A particle in a nonomino with one partition

· A B ·
C D E F
G H I ·

A to I are unit squares. A wall of zero thickness stands between G and H. Bound the lowest eigenvalue λ of the continuum −∇² in the lettered region, with ψ = 0 on its walls. How is the kinetic energy shared between the directions?

Bounds, including the ranges in percent, are rounded outwards (lower ones down, upper ones up). Gaps and those ranges come from the printed bounds.

Enlarging the region lowers λ, so the enclosing 4×3 box gives λ ≥ π²(1/16 + 1/9) ≥ 1.713. Rounding it into a disc of the same area 9 also lowers it (Faber–Krahn), so λ ≥ 2.4048²π/9 ≥ 2.018. Along a wall-to-wall chord of length ℓ, the kinetic energy is at least π²/ℓ² per unit probability. Summed over the axis-parallel chords through a point, 1/ℓ² is 1/16 + 1/9 = 25/144 in D and E; 1/16 + 1/4 = 5/16 in C; 1/9 + 1/4 = 13/36 in A, B, H and I; 1/16 + 1 = 17/16 in F; 1/4 + 1 = 5/4 in G. So λ ≥ 25π²/144 ≥ 1.713.

The inscribed 2×3 rectangle ABDEHI gives λ ≤ 13π²/36 ≤ 3.565. A better trial state mixes the normalized ground states of two rectangles, each extended by zero: u₁ on ABDEHI (2×3, level 3.565) and u₂ on CDEF (4×1, level 10.49). Where they overlap, (∫uᵢuⱼ, ∫∇uᵢ·∇uⱼ) is (0.607, 1.05) for u₁u₂. These are rounded to the safe side, and ψ = 20u₁ + 3u₂ has ∫ψ² ≥ 481.84 and ∫|∇ψ|² ≤ 1646.41, so λ ≤ 3.417.

Hersch's method gives each shared edge its own number p, and adds p∫ψ² over that edge to the energy on one side and −p∫ψ² on the other, which changes nothing in total. Each square then separates into intervals with these Robin coefficients at their ends (∞ at walls), and λ is at least the lowest square's level. The table gives each interval's two coefficients and its ground state, with rounded constants and coordinates measured within the square, and adds up the exact levels, each rounded down.

square | x ends: ground state | y ends: ground state | level ≥
A | (∞, 0): sin(πx/2) | (−0.9, ∞): sin(0.542(1−y)) | 2.467 + 0.294 = 2.761
B | (0, ∞): cos(πx/2) | (−0.9, ∞): sin(0.542(1−y)) | 2.467 + 0.294 = 2.761
C | (∞, −1.8): sinh(1.68x) | (2.6, ∞): sin(2.40(1−y)) | −2.819 + 5.744 = 2.925
D | (1.8, 0.1): sin(1.11x + 0.55) | (0.9, 0.9): cos(1.25y − 0.62) | 1.229 + 1.559 = 2.788
E | (−0.1, 2.6): sin(1.08(1−x) + 0.39) | (0.9, 0.9): cos(1.25y − 0.62) | 1.174 + 1.559 = 2.733
F | (−2.6, ∞): sinh(2.57(1−x)) | (∞, ∞): sin(πy) | −6.604 + 9.869 = 3.265
G | (∞, ∞): sin(πx) | (∞, −2.6): sinh(2.57y) | 9.869 − 6.604 = 3.265
H | (∞, 0): sin(πx/2) | (∞, −0.9): sin(0.542y) | 2.467 + 0.294 = 2.761
I | (0, ∞): cos(πx/2) | (∞, −0.9): sin(0.542y) | 2.467 + 0.294 = 2.761

Hence λ ≥ 2.733, set by E. Subdividing tightens this. Each row below uses the optimal p on its grid for the lower bound, and Rayleigh–Ritz with piecewise biquadratic functions for the upper one. Graded parts grow as 1:3:5:… from both ends.

parts per side | numbers p | functions | lower | upper | gap/upper | time
1 | 10 | 21 | 2.777 | 3.088 | 10% | 6 ms
2 equal | 56 | 113 | 2.850 | 3.049 | 6.5% | 10 ms
4 equal | 256 | 513 | 2.925 | 3.029 | 3.4% | 30 ms
8 equal | 1088 | 2177 | 2.969 | 3.020 | 1.7% | 0.1 s
8 graded | 1088 | 2177 | 2.991 | 3.014 | 0.76% | 0.1 s
16 graded | 4480 | 8961 | 3.0058 | 3.0125 | 0.22% | 0.5 s

The certificate's 2.733 closes 72% of the gap between Faber–Krahn's 2.018 and the upper bound 3.0125.

Let T be the ground state's kinetic energy along the x axis. Multiplying that term by t is the same as dividing lengths along the axis by √t, and the new level is at most 3.0125 + (t − 1)T.

t | lower | upper | hence
0.25 | 1.6398 | 1.6423 | T ≤ 1.84
0.64 | 2.3830 | 2.3900 | T ≤ 1.75
0.81 | 2.6820 | 2.6908 | T ≤ 1.74
1.21 | 3.340 | 3.354 | T ≥ 1.55
1.44 | 3.694 | 3.710 | T ≥ 1.54
4 | 6.878 | 6.915 | T ≥ 1.28

With 3.0058 ≤ λ ≤ 3.0125, T is 51% to 58% of λ along x (the best trial state has 55.0%).